A particle in a floor plan of seven rectangles

· · A ·
B C D E
F · · ·
G · · ·

The columns are 1, 1, 2 and 3 wide, and the rows, from the top, 2, 3, 1 and 2 high. Bound the lowest eigenvalue λ of the continuum −∇² in the lettered region, with ψ = 0 on its walls. How much does λ rise when one rectangle is removed?

Bounds, including those on each rise, are rounded outwards (lower ones down, upper ones up). Gaps and rises come from the printed bounds.

Enlarging the region lowers λ, so the enclosing 7×8 box gives λ ≥ π²(1/49 + 1/64) ≥ 0.3556. Rounding it into a disc of the same area 28 also lowers it (Faber–Krahn), so λ ≥ 2.4048²π/28 ≥ 0.6488. Along a wall-to-wall chord of length ℓ, the kinetic energy is at least π²/ℓ² per unit probability. Summed over the axis-parallel chords through a point, 1/ℓ² is 1/49 + 1/36 = 85/1764 in B; 1/49 + 1/25 = 74/1225 in D; 1/49 + 1/9 = 58/441 in C and E; 1/25 + 1/4 = 29/100 in A; 1/36 + 1 = 37/36 in F and G. So λ ≥ 85π²/1764 ≥ 0.4755.

The inscribed 7×3 rectangle BCDE gives λ ≤ 58π²/441 ≤ 1.299. A better trial state mixes the normalized ground states of two rectangles, each extended by zero: u₁ on BCDE (7×3, level 1.299) and u₂ on AD (2×5, level 2.863). Where they overlap, (∫uᵢuⱼ, ∫∇uᵢ·∇uⱼ) is (0.477, 0.285) for u₁u₂. These are rounded to the safe side, and ψ = 5u₁ + u₂ has ∫ψ² ≥ 30.77 and ∫|∇ψ|² ≤ 38.188, so λ ≤ 1.242.

Hersch's method gives each shared edge its own number p, and adds p∫ψ² over that edge to the energy on one side and −p∫ψ² on the other, which changes nothing in total. Each rectangle then separates into intervals with these Robin coefficients at their ends (∞ at walls), and λ is at least the lowest rectangle's level. The table gives each interval's two coefficients and its ground state, with rounded constants and coordinates measured within the rectangle, and adds up the exact levels, each rounded down.

rectangle | x ends: ground state | y ends: ground state | level ≥
A | (∞, ∞): sin(πx/2) | (−1.2, ∞): sinh(1.18(2−y)) | 2.467 − 1.390 = 1.077
B | (∞, −0.93): sin(0.455x) | (2.96, ∞): sin(0.944(3−y)) | 0.207 + 0.891 = 1.098
C | (0.93, −0.49): sinh(0.117x + 0.13) | (∞, ∞): sin(πy/3) | −0.014 + 1.096 = 1.082
D | (0.49, 0.35): cos(0.604x − 0.68) | (∞, 1.2): sin(0.843y) | 0.364 + 0.710 = 1.074
E | (−0.35, ∞): sinh(0.130(3−x)) | (∞, ∞): sin(πy/3) | −0.017 + 1.096 = 1.079
F | (∞, ∞): sin(πx) | (2.96, −2.96): exp(2.96y) | 9.869 − 8.762 = 1.107
G | (∞, ∞): sin(πx) | (∞, −2.96): sinh(2.96y) | 9.869 − 8.762 = 1.107

Hence λ ≥ 1.074, set by D. Subdividing tightens this. Each row below uses the optimal p on its grid for the lower bound, and Rayleigh–Ritz with piecewise biquadratic functions for the upper one. Graded parts grow as 1:3:5:… from both ends.

parts per side | numbers p | functions | lower | upper | gap/upper | time
1 | 6 | 13 | 1.077 | 1.178 | 8.6% | 8 ms
2 equal | 40 | 81 | 1.090 | 1.161 | 6.1% | 10 ms
4 equal | 192 | 385 | 1.116 | 1.150 | 3.0% | 30 ms
8 equal | 832 | 1665 | 1.131 | 1.147 | 1.4% | 0.1 s
8 graded | 832 | 1665 | 1.1387 | 1.1456 | 0.60% | 0.1 s
16 graded | 3456 | 6913 | 1.1432 | 1.1453 | 0.18% | 0.4 s

The certificate's 1.074 closes 86% of the gap between Faber–Krahn's 0.6488 and the upper bound 1.1453.

Removing a rectangle can only raise λ. The same method encloses the new level, here for five of the rectangles, favouring the well-occupied ones, beside the (uncertified) probability that each held before. Rises are measured from [1.1432, 1.1453].

removed | probability | lower | upper | rise
A | 2.5% | 1.296 | 1.297 | 13% to 14%
C, which cuts off ADE | 11% | 1.400 | 1.403 | 22% to 23%
D, which cuts off A and E | 58% | 2.193 | 2.194 | 91% to 92%
E | 26% | 1.552 | 1.557 | 35% to 37%
F, which cuts off G | <0.1% | 1.143 | 1.147 | at most 0.34%